A moment bootstrap for the Kondo lattice model on the square lattice of columnar dimers at n = 1

Spin-½ electrons move on an infinite two-dimensional lattice with sites A and B in each cell. Each site i also has a localized spin ½, labelled i′. Each cell's bonds, with the far end's cell offset in brackets, are of three types:
  α (dimers): A–B, with t = 1
  β (between dimers): B–A(1,0), with t = 0.8
  γ (between dimers): A–A(0,1), B–B(0,1), with t = 0.8
Each site has four bonds.

  H = −Σ_bonds t T_ij + Σ_sites J_K S_i·S_i′,

with T_ij = Σ_σ (c†_iσ c_jσ + h.c.), q_i = n_i − 1 and S_i the spin at i. Here J_K = 2. There is n = 1 electron per site, and e is the ground-state energy per site. Which families of operators raise the lower bound on e most?

Bounds on e are rounded outwards (lower ones down, upper ones up). Gaps and percentages come from the rounded bounds.

For any operators O_a, the matrix ⟨O_a† O_b⟩ is positive semidefinite. The expectation values (moments) of a ground state averaged over the symmetries of H, particle–hole included, obey this. So the least energy of all symmetric moments that do, and that have the given density, is a lower bound, which a sum of squares certifies. Sites are named by position, so B10 is site B of cell (1,0). The equation of motion
  [c↑(A11), H] = −0.8 [c↑(B01) + c↑(A10) + c↑(A12)] − c↑(B11) + (S(A11′)·σ c(A11))↑
suggests which O to try, with σ the Pauli matrices.

Positive density matrices on single bonds, kept throughout, give e ≥ −3.5503. At that optimum the amplitudes g = ⟨c†_i↑ c_j↑⟩ around the unprimed orbital of a site have Σg² = 4 × 0.4712² ≈ 0.888, above Pauli's limit ⟨n↑⟩(1 − ⟨n↑⟩) = 0.500 × 0.500 ≈ 0.250. Operators are taken from windows: those of radius 0 to 3, counted in bonds, around the site A00 hold 1, 5, 13 and 25 sites. Taking as O every c_i and c†_i in the largest window gives −2.7099. That optimum has Σg² = 4 × 0.2134² ≈ 0.182. The orbital is empty, spin up, spin down or doubly occupied with probabilities 0.0656, 0.4344, 0.4344 and 0.0656, for which Cauchy–Schwarz allows 0.4344(√0.0656 + √0.0656)² ≈ 0.114, so no state has these moments. Adding b_iσ = (2n_i,−σ − 1)c_iσ and S_i′ c_i gives −2.0512. With windows of radius 0, 1, 2 and 3 this bound is −3.5503, −2.1205, −2.0604 and −2.0512.

Upper bounds come from trial states. Uncorrelated sites, filled at random so as to minimize just the on-site terms, have energy −1.5. A Fermi sea among frozen local spins (hardly any net spin) gives e ≤ −1.5395. Separate strips holding 3/4 of the bonds, in matrix-product states of bond dimension 120, give e ≤ −1.8752. A gap is the distance from a lower bound to −1.8752, relative to the energy −1.5 + 1.8752 = 0.3752 gained over the uncorrelated sites.

Each round now tries every remaining family and keeps the best. One-site operators fill the window of radius 2, and the others that of radius 1, which has 4 bonds. Here a pair i, j is a bond; a triple i, j, k is any three connected sites; l is two bonds from i. Adjoints and all spin components are included, and an index may be primed. A ground state also has ⟨[H, O]⟩ = 0, which is tried for number-conserving O of low degree whose equation needs no new moments. Trials above a size limit were skipped. Each entry is the rise of the rounded lower bound, in percent of the distance 0.1760 from −2.0512 to the upper bound, and 0 stands for anything under 0.05.
family | new moments at first | round 1 | round 2 | round 3 | round 4
{n_i, n_i², S_i S_i′, S_i, c†_i c_j} | 227 | 0 | 0 | 0 | 0
{c_i c_i, c_i c_j} | 25 | 0 | 0 | 0 | 0
q_i c_j | 107 | 0 | 1.1 | 0.6 | 0.4
S_i c_j | 313 | 13.3 | kept | kept | kept
c†_i c_j c_j | 104 | 0 | 0.9 | 0.2 | 0.2
{c†_i b_j, b†_i b_j} | 31 | 0 | 0 | 0 | 0
S_i b_j | 313 | 5.2 | 1.8 | 1.1 | kept
c†_i c_j c_k | 850 | 0 | 0.3 | not tried | not tried
c_i c_j c_k | 33 | 0 | 0 | 0 | 0
S_i c_l | 389 | 0 | 2.8 | kept | kept
⟨[H, O]⟩ = 0 | 0 | 0 | 0 | 0 | 0
Once S_i c_j is in, the gain from S_i c_l grows from 0% to 2.8%. Once S_i c_j is in, the gain from q_i c_j grows from 0% to 1.1%.

In the ladder each row adds to those above it. The last columns are some uncertified means at one optimum. Sums and limits use their unrounded values.
added | moments | largest matrix | seconds for this solve alone | lower bound | gap | S_i·S_i′ | T_ij on α | T_ij on β | T_ij on γ | Σg² | its Cauchy–Schwarz limit
bonds only | 71 | 10 | <0.1 | −3.5503 | 446% | −0.173 | 1.885 | 1.885 | 1.885 | 0.888 | 0.248
c_i | 86 | 25 | <0.1 | −2.7099 | 222% | −0.629 | 0.854 | 0.854 | 0.854 | 0.182 | 0.114
{b_i, S_i′ c_i} | 203 | 75 | 0.2 | −2.0512 | 47% | −0.545 | 0.671 | 0.536 | 0.515 | 0.079 | 0.146
S_i c_j | 516 | 91 | 0.4 | −2.0278 | 41% | −0.517 | 0.690 | 0.553 | 0.533 | 0.084 | 0.170
S_i c_l | 919 | 115 | 1 | −2.0229 | 39% | −0.515 | 0.688 | 0.556 | 0.534 | 0.085 | 0.172
S_i b_j | 1357 | 131 | 2 | −2.0209 | 39% | −0.514 | 0.687 | 0.555 | 0.533 | 0.084 | 0.173
q_i c_j | 1509 | 139 | 3 | −2.0202 | 39% | −0.515 | 0.686 | 0.555 | 0.532 | 0.084 | 0.173
A spin with four neighbours has Σ_j S_i·S_j ≥ −1.5. In the row 'bonds only', the unprimed orbital of a site holds a spin with probability 0.548, which allows −0.822, yet the sum is −1.419. The later rows respect this to 0.01 on that orbital.

From the bound −2.0202 after round 4, leaving out {b_i, S_i′ c_i} costs 0.2536; c_i costs 0.0704; S_i c_j costs 0.0176; S_i c_l costs 0.0026; S_i b_j costs 0.0017; q_i c_j costs 0.0007.

The gap 0.1450 of the best bound splits among the terms of H by the difference of their uncertified means:
term | coefficient per site | mean in the bound | in the best trial state | part of the gap
S_i·S_i′ | 2 | −0.5146 | −0.5796 | −0.130
T_ij on α bonds | −0.5 | 0.6863 | 0.6419 | 0.022
T_ij on β bonds | −0.4 | 0.5545 | 0.0000 | 0.222
T_ij on γ bonds | −0.8 | 0.5324 | 0.4940 | 0.031

Result: −2.0202 ≤ e ≤ −1.8752, a gap of 39%. The best mean-field energy found, −1.5395, is too high by 0.3357 to 0.4807.